The magnetization curve of the spin-½ Heisenberg J₁–J₂–J₃ chain

Each site n ∈ ℤ has a spin Sₙ of length ½ (ħ = 1), and

H = H₀ − h Sᶻ_total, with H₀ = Σₙ [Sₙ·Sₙ₊₁ + Sₙ·Sₙ₊₂ + Sₙ·Sₙ₊₃].

Bound M, the ground state's Sᶻ per site, for h ≥ 0.

Bounds on energies, M and h are rounded outwards (lower ones down, upper ones up). Widths come from the printed bounds.

Let e(h) be the ground-state energy per site. At h = 3.6, the translates of

K = 0.18 S₁·S₂ + 0.32 S₂·S₃ + 0.32 S₃·S₄ + 0.18 S₄·S₅ + 0.3 S₁·S₃ + 0.4 S₂·S₄ + 0.3 S₃·S₅ + 0.5 S₁·S₄ + 0.5 S₂·S₅ − 0.64 Sᶻ₁ − 0.84 Sᶻ₂ − 0.64 Sᶻ₃ − 0.84 Sᶻ₄ − 0.64 Sᶻ₅

add up to H. The lowest sectors of K begin at −0.482 for total Sᶻ = −½ (10 states), −1.114 for ½ (10), −1.1964 for 3/2 (5) and −1.05 for 5/2 (1). So e(3.6) ≥ −1.197.

Below, L ≤ e comes in the same way from clusters of up to eleven spins, with optimized weights. These are separate certificates, which are not printed, and L(3.6) = −1.125 improves on the bound from K. A matrix-product state with ⟨H₀⟩ ≤ ε and magnetization m (both rounded safely) gives e ≤ U = ε − hm, rounded up. Reversing all spins shows that M ≥ 0 for h > 0. A ground state at h is a trial state at h′, so (h′ − h)M ≤ U(h) − L(h′), and the best h′ on each side gives the last column. A cluster certificate proves M = 0.5 for h > 4.316.

h | ε | m | U | L | proved M
0 | −0.5304 | 0 | −0.5304 | −0.569 | within ±0.074
0.4 | −0.5304 | 0 | −0.5304 | −0.574 | 0 to 0.11
0.8 | −0.5023 | 0.0508 | −0.5429 | −0.59 | 0 to 0.15
1.2 | −0.465 | 0.0878 | −0.5703 | −0.619 | 0.001 to 0.19
1.6 | −0.3936 | 0.1387 | −0.6155 | −0.662 | 0.03 to 0.23
2 | −0.3485 | 0.1666 | −0.6817 | −0.719 | 0.07 to 0.26
2.4 | −0.1593 | 0.25 | −0.7593 | −0.795 | 0.12 to 0.30
2.8 | −0.1593 | 0.25 | −0.8593 | −0.887 | 0.17 to 0.34
3.2 | 0.0916 | 0.3333 | −0.9749 | −0.998 | 0.22 to 0.38
3.6 | 0.1832 | 0.3591 | −1.1095 | −1.125 | 0.27 to 0.43
4 | 0.3998 | 0.4166 | −1.2666 | −1.279 | 0.35 to 0.46
4.4 | 0.75 | 0.5 | −1.45 | −1.45 | 0.5

The trial states stay at m ≈ 0 from h = 0 to 0.4, but with U − L up to 0.0436 there, M is held only loosely. The trial state at h = 0 has, averaged over n, ⟨Sₙ·Sₙ₊₁⟩ = 0.046, ⟨Sₙ·Sₙ₊₂⟩ = −0.299 and ⟨Sₙ·Sₙ₊₃⟩ = −0.277.

The trial states stay at m ≈ 1/4 (1/2 of saturation) from h = 2.4 to 2.8, but with U − L up to 0.0357 there, M is held only loosely. The trial state at h = 2.4 has, averaged over n, ⟨Sₙ·Sₙ₊₁⟩ = 0.090, ⟨Sₙ·Sₙ₊₂⟩ = −0.127 and ⟨Sₙ·Sₙ₊₃⟩ = −0.122.

At h = 2.8, the rows 2 and 3.6 give (−0.719 + 0.8593)/0.8 ≤ M ≤ (−0.8593 + 1.125)/0.8. That interval depends on the cluster as follows. The row S₁…S₅ beats the −1.197 of K on the same cluster, because K has simple weights in place of the optimal ones.

cluster | L(2) | L(3.6) | M(2.8) | width, as a part of saturation | time
S₁…S₄ | −0.95 | −1.229 | 0 to 0.47 | 94% | 0.04 s
S₁…S₅ | −0.888 | −1.194 | 0 to 0.42 | 84% | 0.07 s
S₁…S₆ | −0.816 | −1.17 | 0.05 to 0.39 | 68% | 0.1 s
S₁…S₇ | −0.77 | −1.153 | 0.11 to 0.37 | 52% | 0.2 s
S₁…S₈ | −0.756 | −1.14 | 0.12 to 0.36 | 48% | 0.4 s
S₁…S₉ | −0.745 | −1.131 | 0.14 to 0.34 | 40% | 1 s
S₁…S₁₀ | −0.727 | −1.127 | 0.16 to 0.34 | 36% | 2 s
up to 11 spins | −0.719 | −1.125 | 0.17 to 0.34 | 34% | 5 s

The rounded table can't prove an exactly flat plateau, but it limits how wide one can be. A state of magnetization M has ⟨H₀⟩ ≥ L + hM for every row of the first table. To be a ground state it must lie at or below every trial energy, which is possible only between the fields listed here for chosen values of M.

M | ⟨H₀⟩ ≥ | lowest h | highest h
0 | −0.569 | 0 | (−0.465 + 0.569)/0.0878 ≤ 1.19
1/6 | −0.38567 | (−0.38567 + 0.5023)/(1/6 − 0.0508) ≥ 1.00 | (−0.1593 + 0.38567)/(0.25 − 1/6) ≤ 2.72
1/4 | −0.187 | (−0.187 + 0.3485)/(0.25 − 0.1666) ≥ 1.93 | (0.0916 + 0.187)/(0.3333 − 0.25) ≤ 3.35